Density-matrix conditions for the anion of maleic anhydride in the Pariser–Parr–Pople model

The neutral parent is C₄H₂O₃, with the SMILES O=C1C=CC(=O)O1. Its seven heavy atoms, numbered in that order, have one π orbital each, and the seven bonds are 1–2–3–4–5–6, 2–7 and 5–7. The Hamiltonian is H = −t Σ hᵢⱼ + Σ εᵢnᵢ + U Σ nᵢ↑nᵢ↓ + Σ Vᵢⱼ(nᵢ − zᵢ)(nⱼ − zⱼ), where hᵢⱼ = Σσ (c†ᵢσ cⱼσ + h.c.) hops along a bond. Here t = 2.4 eV and U = 11.26 eV. The site energy εᵢ is −4 eV on oxygens 1 and 6, −12 eV on oxygen 7, and 0 elsewhere. The core charge zᵢ is 2 on atom 7, and 1 elsewhere. The geometry is idealized as flat, with bonds of 1.4 Å, regular rings and radial bonds from the rings. The last sum has each pair of atoms once. At r Å apart, Vᵢⱼ is Ohno's form U/√(1 + (Ur/14.4)²) rounded to 0.01 eV, which at the shortest distances gives 7.59 eV at 1.40 Å, 5.54 eV at 2.265 Å and 5.14 eV at 2.49 Å.

We bound E₀, the lowest energy of this finite lattice model with nine π electrons and any spin, by minimizing ⟨H⟩ under conditions that every two-electron density matrix obeys. The dual solutions are verified in interval arithmetic.

Bounds are rounded outwards (lower ones down, upper ones up). Gaps, gains and their percentages come from the printed numbers.

The Hückel levels are −12.977, −5.274, −5.194, −2.981, −0.426, 2.752 and 4.100 eV, so nine free electrons leave an open shell, with one in the orbital at −0.426 eV. The best determinant found gives E₀ ≤ −28.371 eV and a Lanczos vector of spin 1/2 over 735 determinants gives E₀ ≤ −28.714 eV, a correlation energy of 0.343 eV.

Averaged over spin rotations and the symmetry (1↔6, 2↔5, 3↔4), the one- and two-electron density matrices have 353 distinct entries, which fix ⟨H⟩ and are tied by ⟨Σnᵢ⟩ = 9 and ⟨c†c(Σnᵢ − 9)⟩ = 0. Condition D asks for ⟨A†A⟩ ≥ 0 for every combination A of products cc, which gives blocks of 28 singlet and 21 triplet pairs. Alone, it lets all 36 electron pairs take the ground state of two electrons with the one-body terms divided by 8, after the products of charges are expanded. That energy is at least −7.1560 eV for a singlet and −7.1545 eV for a triplet, so E₀ ≥ 155.76 + 36×(−7.1560) = −101.8560 eV. This puts 4.65 electrons in one orbital.

Q does the same for c†c†, and G for c†c less a constant, with 49 charge and 49 spin operators. T1 and T2 ask for ⟨A†A + AA†⟩ ≥ 0 with A made of ccc or of c†cc, in which three-electron terms cancel; T2 has 343 spin-½ and 147 spin-3/2 operators. Symmetry splits the blocks further.

conditions | largest block | seconds | E₀ ≥ | gap/correlation energy
DQ | 16 | 0.2 | −30.542 | 533%
DG | 25 | 0.6 | −29.227 | 150%
DQG | 25 | 0.8 | −28.884 | 50%
DQG + T1 | 56 | 1.8 | −28.793 | 23%
DQG + T2 terms within a bond | 25 | 0.8 | −28.884 | 50%
DQG + T2 terms on any two atoms | 67 | 1.5 | −28.866 | 44%
DQG + T1 + T2 | 172 | 12 | −28.744 | 8.7%
DQG at Sᶻ = ½, without the spin average | 49 | 6.2 | −28.776 | 18%

The optima found violate the missing conditions by these lowest eigenvalues, for A with a unit vector of coefficients over distinct products of spin orbitals.

optimum | Q (singlet, triplet) | G (charge, spin) | T1 (spin ½, 3/2) | T2 (spin ½, 3/2)
D | −3.4, −3.4 | −15, −16 | −3.4, −3.4 | −16, −16
DQ | imposed | −0.57, −0.16 | −0.22, −0.14 | −0.58, −0.29
DG | −0.12, −0.026 | imposed | −0.11, −0.031 | −0.13, −0.048
DQG | imposed | imposed | −0.0085, −0.0032 | −0.015, −0.0075
DQG + T1 | imposed | imposed | imposed | −0.0042, −0.0030

A most violated T2 operator at the DQG optimum has 3%, 56% and 41% of its weight on one, two and three atoms. Of the 0.140 eV that T1 and T2 gain together, T1 alone brings 65% and T2 within bonds 0%. Taking one block out of DQG lowers its unrounded bound (in eV) by 1.433 for G's charge block, 0.247 for Q's singlets, 0.133 for G's spin block, 0.081 for D's singlets, 0.042 for Q's triplets and 0.002 for D's triplets. Some of the uncertified optimal moments compare with the symmetry-averaged trial state's as follows.

moment | DQ | DQG | all five | trial state
⟨n₁⟩ | 1.580 | 1.695 | 1.703 | 1.705
⟨n₂⟩ | 0.973 | 0.821 | 0.811 | 0.808
⟨n₃⟩ | 1.135 | 1.123 | 1.125 | 1.124
⟨n₇⟩ | 1.623 | 1.722 | 1.724 | 1.726
⟨n₁↑n₁↓⟩ | 0.582 | 0.700 | 0.709 | 0.712
⟨n₂↑n₂↓⟩ | 0.142 | 0.137 | 0.138 | 0.139
⟨n₃↑n₃↓⟩ | 0.214 | 0.261 | 0.272 | 0.274
⟨n₇↑n₇↓⟩ | 0.629 | 0.730 | 0.735 | 0.739
⟨h₁₂⟩ | 0.712 | 1.096 | 1.097 | 1.098
⟨h₂₃⟩ | 0.937 | 1.033 | 1.032 | 1.030
⟨h₂₇⟩ | 0.816 | 0.832 | 0.836 | 0.836
⟨h₃₄⟩ | 0.993 | 1.324 | 1.340 | 1.346
⟨S₁·S₂⟩ | −0.062 | −0.118 | −0.114 | −0.112
⟨S₂·S₃⟩ | −0.192 | −0.129 | −0.115 | −0.111
⟨S₂·S₇⟩ | −0.097 | −0.081 | −0.079 | −0.077
⟨S₃·S₄⟩ | −0.218 | −0.230 | −0.216 | −0.215
natural occupation 4 | 1.737 | 1.964 | 1.972 | 1.975
natural occupation 5 | 1.290 | 1.011 | 1.007 | 1.002
natural occupation 6 | 0.251 | 0.030 | 0.023 | 0.022

As the electron number N varies, the first three rungs give these lower bounds.

N | best determinant | trial spin | E₀ ≤ | DQ | DG | DQG | last gap/correlation energy
6 | −28.008 | 0 | −28.808 | −36.324 | −29.270 | −29.070 | 33%
7 | −34.724 | 1/2 | −35.465 | −44.480 | −35.989 | −35.792 | 44%
8 | −35.276 | 0 | −36.046 | −40.458 | −36.265 | −36.148 | 13%
9 | −28.371 | 1/2 | −28.714 | −30.542 | −29.227 | −28.884 | 50%
10 | −15.072 | 0 | −15.543 | −16.265 | −15.689 | −15.567 | 5.1%